Consistent marginals for the spin-½ Heisenberg bond-alternating chain with a field along x

Each cell n ∈ ℤ has spins aₙ and bₙ of length ½ (ħ = 1), and

H = Σₙ [aₙ·bₙ + 2 bₙ·aₙ₊₁ − 1.5 (aˣₙ + bˣₙ)].

Bound the ground-state energy per cell, e, by requiring a cluster's density matrix to look translation invariant.

Gaps and percentages come from the printed, rounded numbers, unless stated otherwise.

On the consecutive sites a₁, b₁, a₂, b₂, a₃ (written a₁…a₃), sharing each term equally among its copies gives

K = (1/2) (a₁·b₁ + a₂·b₂) + b₁·a₂ + b₂·a₃ − (1/2) (aˣ₁ + aˣ₂ + aˣ₃) − (3/4) (bˣ₁ + bˣ₂),

whose translates add up to H. The lowest of the 32 levels of K is −1.8313. So e ≥ −1.832 (bounds are verified and rounded outwards). Averaged over translations, the true state has the same reduced density matrix (marginal) on a₁b₁a₂ and a₂b₂a₃, and minimizing ⟨K⟩ under that condition raises the bound to −1.618. To see what matters, each row below requires one more operator to have the same mean on all its copies in the cluster. Each was picked for its gain and simplicity, from up to 13 tried at that step.

operator | copies' means in the previous optimal density matrix | e ≥ | part of the full gain so far | lost if only this row is dropped (from unrounded values)
aˣₙ | 0.45, 0.03, −0.10 | −1.706 | 59% | 74%
aₙ·bₙ | −0.47, −0.27 | −1.63901 | 90% | 17%
bˣₙ | 0.18, 0.03 | −1.630 | 94% | under 0.1%
aˣₙaˣₙ₊₁ | 0.001, 0.037 | −1.626 | 96% | 0.9%
bᶻₙaᶻₙ₊₁ | −0.181, −0.187 | −1.626 | 96% | 0.8%
aʸₙbˣₙaʸₙ₊₁ | 0.028, 0.021 | −1.625 | 97% | 1%
aᶻₙbˣₙaᶻₙ₊₁ | 0.039, 0.023 | −1.623 | 98% | 0.9%

The multipliers of these conditions add terms that cancel between translates. Rounded, they give the certificate

K′ = 0.1 a₁·b₁ + 0.9 a₂·b₂ + b₁·a₂ + b₂·a₃ − aˣ₂ − 0.5 aˣ₃ − 0.7 bˣ₁ − 0.8 bˣ₂ − 0.1 aˣ₁aˣ₂ + 0.1 aˣ₂aˣ₃ + 0.3 bᶻ₁aᶻ₂ − 0.3 bᶻ₂aᶻ₃ + 0.3 aʸ₁bˣ₁aʸ₂ − 0.3 aʸ₂bˣ₂aʸ₃ + 0.2 aᶻ₁bˣ₁aᶻ₂ − 0.2 aᶻ₂bˣ₂aᶻ₃.

The lowest of the 32 levels of K′ is −1.6296. So e ≥ −1.630. The last row's −1.623 uses the multipliers before rounding, and the full −1.618 uses all the conditions, in separate certificates.

Matrix-product states of bond dimension χ give e ≤ −1.556 (χ = 2), −1.571 (χ = 4) and −1.574 (χ = 8 to 32). The best product state found has −1.125, so the correlation energy is about 0.449. The table's three lower bounds impose no condition, equal means for the terms of H, and equal marginals. The gap from the third to −1.574 is given relative to the correlation energy.

best cluster tried of each length | states | no condition | terms of H | marginals | gap | time
a₁b₁a₂ | 8 | −1.962 | −1.811 | −1.811 | 53% | 0.4 s
b₁…a₃ | 16 | −1.708 | −1.630 | −1.630 | 12% | 0.02 s
a₁…a₃ | 32 | −1.832 | −1.630 | −1.618 | 9.8% | 0.03 s
b₁…a₄ | 64 | −1.665 | −1.600 | −1.597 | 5.1% | 0.07 s
a₁…a₄ | 128 | −1.765 | −1.600 | −1.594 | 4.5% | 0.5 s
b₁…a₅ | 256 | −1.639 | −1.593 | −1.591 | 3.8% | 5 s

Hence −1.591 ≤ e ≤ −1.574. The lower bound comes from the marginals on b₁…a₅, by a separate certificate that is not printed. On b₁…a₅, operators outside H close 11% of the gap left at −1.593.

uncertified mean | optimum on 5 spins | on 8 | trial state
aₙ·bₙ | −0.356 | −0.293 | −0.242
bₙ·aₙ₊₁ | −0.456 | −0.474 | −0.542
aˣₙ | 0.122 | 0.117 | 0.083
bˣₙ | 0.111 | 0.117 | 0.083
aˣₙaˣₙ₊₁ | 0.017 | 0.016 | 0.023
bᶻₙaᶻₙ₊₁ | −0.168 | −0.174 | −0.192
aʸₙbˣₙaʸₙ₊₁ | 0.030 | 0.028 | 0.019
aᶻₙbˣₙaᶻₙ₊₁ | 0.030 | 0.028 | 0.019

The optimum has entropy 0.54 bits on a₁…a₃ but 1.34 on a₁b₁a₂, a drop that no translation-invariant state can have. On b₁…a₅ the drop is 0.74 bits.

With coefficient g on O = aˣₙ + bˣₙ, equal marginals within a₁…a₄ and freshly optimized trial states with χ ≤ 16 give:

g | e ≥ | e ≤ | product state | gap | ⟨O⟩ at the optimum | in the trial state
−0.375 | −1.5560 | −1.5538 | −0.7734 | 0.28% | 0.000 | 0.000
−0.75 | −1.5560 | −1.5538 | −0.8437 | 0.31% | 0.000 | 0.000
−1.5 | −1.594 | −1.574 | −1.125 | 4.5% | 0.213 | 0.166
−2.25 | −1.822 | −1.797 | −1.594 | 12% | 0.440 | 0.422
−3 | −2.250001 | −2.249999 | −2.250000 | too little correlation energy | 0.806 | 1.000